Bazley's projection for a perturbed oscillator in three dimensions

(a) A particle in three dimensions has H = −∇² + V with V = V₀ + P, V₀ = r²/4 and P = r⁴/10 (ħ²/2m = 1). E₀ is its lowest energy with angular momentum ℓ = 3. Bound E₀ from below using only matrix elements of 1/P.
(b) As in (a), with V₀ = r².
(c) As in (a), with V₀ = 4r².

Bounds are rounded outwards (lower ones down, upper ones up). Gaps and percentages come from the rounded numbers as printed.

(a) Writing ψ = r³Yf(r), with Y a spherical harmonic, makes f a radial function in 9 dimensions, with ∇²f = f″ + 8f′/r and weight r⁸.

With V₀ alone the levels are eₙ = (1/2)(4n + 9), so E₀ ≥ 9/2. As P > 0, Cauchy–Schwarz gives P ≥ Σ|φᵢ⟩(M⁻¹)ᵢⱼ⟨φⱼ| over the first few eigenfunctions, with Mᵢⱼ = (φᵢ, φⱼ/P). This leaves all other levels unmoved. Here 1/P = 10/r⁴. In units of ‖φ₀‖², integrals are averages over e^(−r²/2), with ⟨rⁿ⁺²⟩/⟨rⁿ⟩ = n + 9.

Start with φ₀ = e^(−r²/4):
  M₀₀ = ⟨10/r⁴⟩ = 2/7
The lowest level moves to 9/2 + 7/2 = 8, but e₁ = 13/2 stays put and caps the bound.

Add φ₁ = (1 − r²/9)e^(−r²/4), of energy 13/2 and squared norm 2/9:
  M₀₁ = ⟨10/r⁴ − 10/(9r²)⟩ = 2/7 − 10/63 = 8/63
  M₁₁ = ⟨10/r⁴ − 20/(9r²) + 10/81⟩ = 2/7 − 20/63 + 10/81 = 52/567
On this span the operator is diag(e) + M⁻¹diag(‖φ‖²) = [[68/5, −14/5], [−63/5, 64/5]]. Its characteristic equation 5E² − 132E + 694 = 0 has no root below 7.24, which is under e₂ = 17/2 and so bounds E₀.

Add φ₂ = (1 − 2r²/9 + r⁴/99)e^(−r²/4), of energy 17/2 and squared norm 8/99:
  M₀₂ = ⟨10/r⁴ − 20/(9r²) + 10/99⟩ = 2/7 − 20/63 + 10/99 = 16/231
  M₁₂ = ⟨10/r⁴ − 10/(3r²) + 310/891 − 10r²/891⟩ = 2/7 − 10/21 + 310/891 − 10/99 = 32/567
  M₂₂ = ⟨10/r⁴ − 40/(9r²) + 620/891 − 40r²/891 + 10r⁴/9801⟩ = 2/7 − 40/63 + 620/891 − 40/99 + 10/99 = 272/6237
On this span the operator is diag(e) + M⁻¹diag(‖φ‖²) = [[72/5, −22/5, 4/5], [−99/5, 136/5, −36/5], [99/10, −99/5, 92/5]]. Its characteristic equation 25E³ − 1500E² + 22988E − 99072 = 0 has no root below 7.6, which is under e₃ = 21/2 and so bounds E₀.

Upper bound. Take f = (1 + r²)φ with φ = e^(−3r²/4). Averaging over the normalized φ², ⟨rⁿ⁺²⟩/⟨rⁿ⟩ = (n + 9)/3, so ⟨r²⟩ = 3, ⟨r⁴⟩ = 11, ⟨r⁶⟩ = 143/3 and ⟨r⁸⟩ = 715/3. Then
  norm = ⟨r⁴ + 2r² + 1⟩ = 11 + 6 + 1 = 18
  kinetic = ⟨9r⁶/4 − 3r⁴/2 + r²/4⟩ = 429/4 − 33/2 + 3/4 = 183/2
  potential = ⟨r⁸/10 + 9r⁶/20 + 3r⁴/5 + r²/4⟩ = 143/6 + 429/20 + 33/5 + 3/4 = 1579/30
and E₀ ≤ (183/2 + 1579/30)/18 = 1081/135 < 8.008.

So 7.600 ≤ E₀ ≤ 8.008, a gap of 12% of the shift that P causes (3.49). Numerically (uncertified) E₀ ≈ 7.9880. On the same scale the lower bounds 4.500, 6.500, 7.240 and 7.600 miss it by 100%, 43%, 21% and 11%, and the upper by 0.57%.

(b) With V₀ alone the levels are eₙ = 4n + 9, so E₀ ≥ 9. Here 1/P = 10/r⁴. In units of ‖φ₀‖², integrals are averages over e^(−r²), with ⟨rⁿ⁺²⟩/⟨rⁿ⟩ = (n + 9)/2.

Start with φ₀ = e^(−r²/2):
  M₀₀ = ⟨10/r⁴⟩ = 8/7
The lowest level moves to 9 + 7/8, which is under e₁ = 13 and so bounds E₀.

Add φ₁ = (1 − 2r²/9)e^(−r²/2), of energy 13 and squared norm 2/9:
  M₀₁ = ⟨10/r⁴ − 20/(9r²)⟩ = 8/7 − 40/63 = 32/63
  M₁₁ = ⟨10/r⁴ − 40/(9r²) + 40/81⟩ = 8/7 − 80/63 + 40/81 = 208/567
On this span the operator is diag(e) + M⁻¹diag(‖φ‖²) = [[451/40, −7/10], [−63/20, 583/40]]. Its characteristic equation 320E² − 8272E + 51881 = 0 has no root below 10.705, which is under e₂ = 17 and so bounds E₀.

Upper bound. Take f = (1 + r²/3)φ with φ = e^(−5r²/6). Averaging over the normalized φ², ⟨rⁿ⁺²⟩/⟨rⁿ⟩ = 3(n + 9)/10, so ⟨r²⟩ = 27/10, ⟨r⁴⟩ = 891/100, ⟨r⁶⟩ = 34749/1000 and ⟨r⁸⟩ = 312741/2000. Then
  norm = ⟨r⁴/9 + 2r²/3 + 1⟩ = 99/100 + 9/5 + 1 = 379/100
  kinetic = ⟨25r⁶/81 + 10r⁴/9 + r²⟩ = 429/40 + 99/10 + 27/10 = 933/40
  potential = ⟨r⁸/90 + 8r⁶/45 + 23r⁴/30 + r²⟩ = 34749/20000 + 3861/625 + 6831/1000 + 27/10 = 348921/20000
and E₀ ≤ (933/40 + 348921/20000)/(379/100) < 10.7576.

So 10.7050 ≤ E₀ ≤ 10.7576, a gap of 3.0% of the shift that P causes (1.75). Numerically (uncertified) E₀ ≈ 10.75420. On the same scale the lower bounds 9.0000, 9.8750 and 10.7050 miss it by 100%, 50% and 2.8%, and the upper by 0.19%.

(c) With V₀ alone the levels are eₙ = 2(4n + 9), so E₀ ≥ 18. Here 1/P = 10/r⁴. In units of ‖φ₀‖², integrals are averages over e^(−2r²), with ⟨rⁿ⁺²⟩/⟨rⁿ⟩ = (n + 9)/4.

Start with φ₀ = e^(−r²):
  M₀₀ = ⟨10/r⁴⟩ = 32/7
The lowest level moves to 18 + 7/32 = 583/32, which is under e₁ = 26 and so bounds E₀.

Add φ₁ = (1 − 4r²/9)e^(−r²), of energy 26 and squared norm 2/9:
  M₀₁ = ⟨10/r⁴ − 40/(9r²)⟩ = 32/7 − 160/63 = 128/63
  M₁₁ = ⟨10/r⁴ − 80/(9r²) + 160/81⟩ = 32/7 − 320/63 + 160/81 = 832/567
On this span the operator is diag(e) + M⁻¹diag(‖φ‖²) = [[2971/160, −7/40], [−63/80, 4223/160]]. Its characteristic equation 5120E² − 230208E + 2508601 = 0 has no root below 18.551, which is under e₂ = 34 and so bounds E₀.

Upper bound. Take f = φ = e^(−13r²/12). Averaging over the normalized φ², ⟨rⁿ⁺²⟩/⟨rⁿ⟩ = 3(n + 9)/13, so ⟨r²⟩ = 27/13 and ⟨r⁴⟩ = 891/169. Then
  norm = 1
  kinetic = ⟨169r²/36⟩ = 39/4
  potential = ⟨r⁴/10 + 4r²⟩ = 891/1690 + 108/13 = 14931/1690
and E₀ ≤ (39/4 + 14931/1690) = 62817/3380 < 18.585.

So 18.551 ≤ E₀ ≤ 18.585, a gap of 5.9% of the shift that P causes (0.580). Numerically (uncertified) E₀ ≈ 18.5798. On the same scale the lower bounds 18.000, 18.218 and 18.551 miss it by 100%, 62% and 5.0%, and the upper by 0.90%.